Testing a local energy with a kink for a linear-plus-quartic potential on the line

(a) A particle on the line has H = −d²/dx² + V with V = x⁴/4 − |x| (ħ²/2m = 1). E₀ is its lowest energy. It is claimed that ξ = exp(|x|/4 − x²/4) has Hξ/ξ ≥ C = −1/3 for x ≠ 0, and hence that E₀ ≥ C. Check the argument and its conclusion.
(b) As in (a), with V = 2x⁴ − |x|, ξ = exp(|x|/4 − 3x²/4) and C = 3/5.
(c) As in (a), with V = 4x⁴ − |x|, ξ = exp(|x|/4 − 3x²/4) and C = 29/30.

Bounds are rounded outwards (lower ones down, upper ones up). Gaps and percentages come from the rounded numbers as printed.

(a) The ground state has no node, so work among even states. By symmetry all formulas are written for x > 0.

With W = −ξ′/ξ = x/2 − 1/4 and U = V + W′ − W²,
  W′ = 1/2 and W² = x²/4 − x/4 + 1/16
  U = x⁴/4 − x²/4 − 3x/4 + 7/16
  U + 1/3 = x⁴/4 − x²/4 − 3x/4 + 37/48 = (1/4)(x² − 7/6)² + (1/3)(x − 9/8)² + 5/576 ≥ 0
so the premise is right. But W jumps from 1/4 to −1/4 at the origin, which adds −(1/2)δ(x) to U. The argument proves only H + (1/2)δ(x) ≥ −1/3.

For real W(x), integrating ‖ψ′ + Wψ‖² by parts gives H = A†A + U, with A = d/dx + W and U = V + W′ − W² (W(0) = 0 leaves no boundary term). As A†A ≥ 0, E₀ ≥ inf U, and a number lies under U if the difference can be written with no negative term. With W = ax², U = (1/4 − a²)x⁴ + (2a − 1)x, and inf U is largest near a = 0.500. For W = x²/2,
  W′ = x and W² = x⁴/4
  U = 0
so E₀ ≥ 0. That exceeds C, so the conclusion happens to be true.

Upper bound. The mean energy of any trial state is at least E₀. The state ψ = e^(−a²x²/2) has ⟨xⁿ⁺²⟩/⟨xⁿ⟩ = (n + 1)/(2a²) and ⟨x⟩ = 1/(√π·a), and kinetic energy a²/2. So ⟨H⟩ = a²/2 + 3/(16a⁴) − 1/(√π·a), which has a minimum near a = 0.857, and a = 4/5 gives E₀ ≤ 8/25 + 1875/4096 − 5/(4√π) < 0.073.

So 0.000 ≤ E₀ ≤ 0.073, a gap of 9.7% of the zero-point energy (0.750). Numerically (uncertified) E₀ ≈ 0.0000. On the same scale the lower bound misses it by under 0.01%, and the upper by 9.7%. C ≈ −0.3333 lies below the numerical E₀ by 44% of that scale.

(b) With W = −ξ′/ξ = 3x/2 − 1/4 and U = V + W′ − W²,
  W′ = 3/2 and W² = 9x²/4 − 3x/4 + 1/16
  U = 2x⁴ − 9x²/4 − x/4 + 23/16
  U − 3/5 = 2x⁴ − 9x²/4 − x/4 + 67/80 = (x − 3/4)²(2x² + 3x + 1/8) + (x − 7/8)² + 1/640 ≥ 0
so the premise is right. But W jumps from 1/4 to −1/4 at the origin, which adds −(1/2)δ(x) to U. The argument proves only H + (1/2)δ(x) ≥ 3/5.

With W = bx² + ax, U = (2 − b²)x⁴ − 2abx³ − a²x² + (2b − 1)x + a, and inf U is largest near a = 0.785 and b = 0.816. For W = 3x²/4 + 3x/4,
  W′ = 3x/2 + 3/4 and W² = 9x⁴/16 + 9x³/8 + 9x²/16
  U = 23x⁴/16 − 9x³/8 − 9x²/16 + x/2 + 3/4
  U − 3/4 = 23x⁴/16 − 9x³/8 − 9x²/16 + x/2 = x(x − 2/3)²(23x/16 + 2/3) + (1/8)x(x − 5/4)² + 29x/3456 ≥ 0
so E₀ ≥ 3/4 = 0.75. That exceeds C, so the conclusion happens to be true.

Upper bound. The state ψ = e^(−a²x²/2) has ⟨xⁿ⁺²⟩/⟨xⁿ⟩ = (n + 1)/(2a²) and ⟨x⟩ = 1/(√π·a), and kinetic energy a²/2. So ⟨H⟩ = a²/2 + 3/(2a⁴) − 1/(√π·a), which has a minimum near a = 1.30, and a = 4/3 gives E₀ ≤ 8/9 + 243/512 − 3/(4√π) < 0.941.

So 0.750 ≤ E₀ ≤ 0.941, a gap of 15% of the zero-point energy (1.26). Numerically (uncertified) E₀ ≈ 0.8893. On the same scale the lower bound misses it by 11%, and the upper by 4.1%. C = 0.6 lies below the numerical E₀ by 23% of that scale.

(c) With W = −ξ′/ξ = 3x/2 − 1/4 and U = V + W′ − W²,
  W′ = 3/2 and W² = 9x²/4 − 3x/4 + 1/16
  U = 4x⁴ − 9x²/4 − x/4 + 23/16
  U − 29/30 = 4x⁴ − 9x²/4 − x/4 + 113/240 = 4(x² − 3/10)² + (3/20)(x − 5/6)² + 1/150 ≥ 0
so the premise is right. But W jumps from 1/4 to −1/4 at the origin, which adds −(1/2)δ(x) to U. The argument proves only H + (1/2)δ(x) ≥ 29/30.

With W = bx² + ax, U = (4 − b²)x⁴ − 2abx³ − a²x² + (2b − 1)x + a, and inf U is largest near a = 1.14 and b = 1.02. For W = x² + 6x/5,
  W′ = 2x + 6/5 and W² = x⁴ + 12x³/5 + 36x²/25
  U = 3x⁴ − 12x³/5 − 36x²/25 + x + 6/5
  U − 21/20 = 3x⁴ − 12x³/5 − 36x²/25 + x + 3/20 = x(x − 4/5)²(3x + 12/5) + (12/25)(x − 67/120)² + 11/30000 ≥ 0
so E₀ ≥ 21/20 = 1.05. That exceeds C, so the conclusion happens to be true.

Upper bound. The state ψ = e^(−a²x²/2) has ⟨xⁿ⁺²⟩/⟨xⁿ⟩ = (n + 1)/(2a²) and ⟨x⟩ = 1/(√π·a), and kinetic energy a²/2. So ⟨H⟩ = a²/2 + 3/a⁴ − 1/(√π·a), which has a minimum near a = 1.47, and a = 3/2 gives E₀ ≤ 9/8 + 16/27 − 2/(3√π) < 1.342.

So 1.050 ≤ E₀ ≤ 1.342, a gap of 18% of the zero-point energy (1.59). Numerically (uncertified) E₀ ≈ 1.2886. On the same scale the lower bound misses it by 15%, and the upper by 3.4%. C ≈ 0.9667 lies below the numerical E₀ by 20% of that scale.